Two-sided bounds on the ionization energies of HSiN

HSiN is linear, in the order H–Si–N along z. It has Si–H = 1.49 Å and Si–N = 1.57 Å. Ĥ is the Coulomb Hamiltonian of 10 electrons (12 more are frozen) in 9 orbitals: 5σ² 6σ² 7σ² 2π⁴ of Hartree–Fock (RHF) in cc-pVDZ, and the 4 virtual combinations closest to the STO-3G space. Its rounded integrals define a finite-basis problem, not the continuum one. Energies are in eV, with totals counted from E(RHF) = −343.798 Eh. The Fock levels are 5σ −27.76 (72% on N), 6σ −18.36 (50% on Si), 7σ −12.26 (74% on N), 2π −9.97 (62% on N), 8σ 4.88 (45% on Si), 3π 5.49 (63% on Si) and 9σ 21.27 (61% on Si). Percentages are uncertified weights of orbitals on atoms and, below, of vectors in excitations i → a of the RHF determinant (only the largest are listed).

ψ is the lowest of 1436 ¹A₁ states (in C₂v). Bound the vertical ionization energies I₁ ≤ I₂ ≤ …, counted within each symmetry, to ²B₂ and ²A₁ states of HSiN⁺ in the same orbitals, with trial spaces of up to n + 1 holes and n particles (1h, 2h1p, …) and sharp floors under higher levels. Bounds are rounded outwards. Widths are taken from the printed bounds; other table entries, intermediate steps and diagnostics use unrounded values.

As exceptions, the intervals for I + ε and comparisons between bounds come from the printed numbers. In the tables, the Ritz value θ₁ is an upper bound, and so is rounded up.

A converged Temple bound fixes ψ's energy at −4.0256. Counted from there, Ritz values θ_j are upper bounds on I_j. Let W be the Gram matrix of their residuals, with W₁₁ = σ₁². Let β_m be level m + 1, rounded down after an untimed diagonalization and proved by a Cholesky factorization, so that I_(m+1) ≥ β_m. If θ_m < β_m, the eigenvalues of the m×m matrix θ_j δ_jk − W_jk/√((β_m − θ_j)(β_m − θ_k)) are lower bounds on I₁ to I_m (Lehmann; Temple for m = 1).

²B₂ has 2200 states, beginning with 87% 2π hole, 83% 2π² → 3π, 87% 2π² → 3π and 44% 7σ 2π → 8σ, and β₁ = 15.79, β₂ = 16.95 and β₃ = 17.50. The bare 2π hole has θ = 9.969 + 4.026, and 23% of its variance is from 2h1p terms; its largest part is 18% 2π³ → 3π². At 4h3p, θ₁ = 10.207, θ₂ = 15.975, W₁₁ = 6.546, W₂₂ = 8.488 and |W₁₂| = 0.6983. Temple gives I₁ ≥ 10.207 − 6.546/(15.79 − 10.207) ≈ 9.03. For m = 2 the diagonal is 10.207 − 6.546/6.743 = 9.24 and 15.975 − 8.488/0.975 = 7.27, and the coupling 0.6983/√(6.743×0.975) = 0.272, so I₁ ≥ 7.23 and I₂ ≥ 9.27.
space | size | ms | θ₁ | σ₁ | I₁ ≥ (m = 1) | I₁ ≥ (m = 2) | I₁ ≥ (m = 3) | I₂ without β₁
1h | 1 | 4 | 14.00 | 11.9 | −64.25 | – | – | –
2h1p | 26 | 12 | 12.55 | 9.05 | −12.71 | – | – | ≤ 18.91
3h2p | 200 | 17 | 10.62 | 5.14 | 5.50 | −577 | – | [6.47, 16.89]
4h3p | 725 | 56 | 10.21 | 2.56 | 9.03 | 7.23 | −1.54 | [9.27, 15.98]
5h4p | 1475 | 380 | 10.13 | 1.30 | 9.82 | 9.87 | 9.89 | [15.07, 15.82]
6h5p | 2000 | 1100 | 10.100 | 0.343 | 10.079 | 10.082 | 10.083 | [15.732, 15.800]
At 5h4p, m = 3 is 1.3 times as tight as Temple. At 3h2p, m = 2 is 110 times looser than Temple.

²A₁ has 2308 states, beginning with 81% 7σ hole, 56% 6σ hole, 69% 7σ 2π → 3π and 67% 2π² → 8σ, and β₁ = 16.63, β₂ = 17.12 and β₃ = 17.43. The bare 7σ hole has θ = 12.258 + 4.026, and 39% of its variance is from 2h1p terms; its largest part is 26% 7σ 2π² → 3π². At 3h2p, Temple gives I₁ ≥ 11.829 − 6.452²/(16.63 − 11.829) ≈ 3.15.
space | size | ms | θ₁ | σ₁ | I₁ ≥ (m = 1) | I₁ ≥ (m = 2) | I₁ ≥ (m = 3) | I₂ without β₁
1h | 3 | 15 | 16.29 | 13.8 | −535 | – | – | ≤ 22.39
2h1p | 37 | 15 | 13.34 | 8.74 | −9.88 | – | – | ≤ 20.60
3h2p | 229 | 21 | 11.83 | 6.45 | 3.15 | – | – | ≤ 17.50
4h3p | 767 | 70 | 11.14 | 2.78 | 9.72 | −228 | – | [9.85, 17.04]
5h4p | 1541 | 490 | 11.06 | 1.77 | 10.49 | 10.51 | 9.75 | [11.04, 16.68]
6h5p | 2079 | 1500 | 11.020 | 0.510 | 10.973 | 10.974 | 10.975 | [14.72, 16.66]
At 4h3p, m = 2 is 170 times looser than Temple.

The best bounds, including those from β, compare with Koopmans' theorem (ε is the Fock level, as rounded) as follows, for the distinct tabulated levels enclosed to within 2 eV:
state | largest part | I | width/I | Koopmans' −ε | I + ε
1 ²B₂ | 87% 2π hole | [10.083, 10.100] | 0.17% | 9.97 | [0.113, 0.130]
1 ²A₁ | 81% 7σ hole | [10.975, 11.020] | 0.41% | 12.26 | [−1.285, −1.240]
2 ²B₂ | 83% 2π² → 3π | [15.79, 15.800] | 0.063% | – | –
2 ²A₁ | 56% 6σ hole | [16.63, 16.66] | 0.18% | 18.36 | [−1.73, −1.70]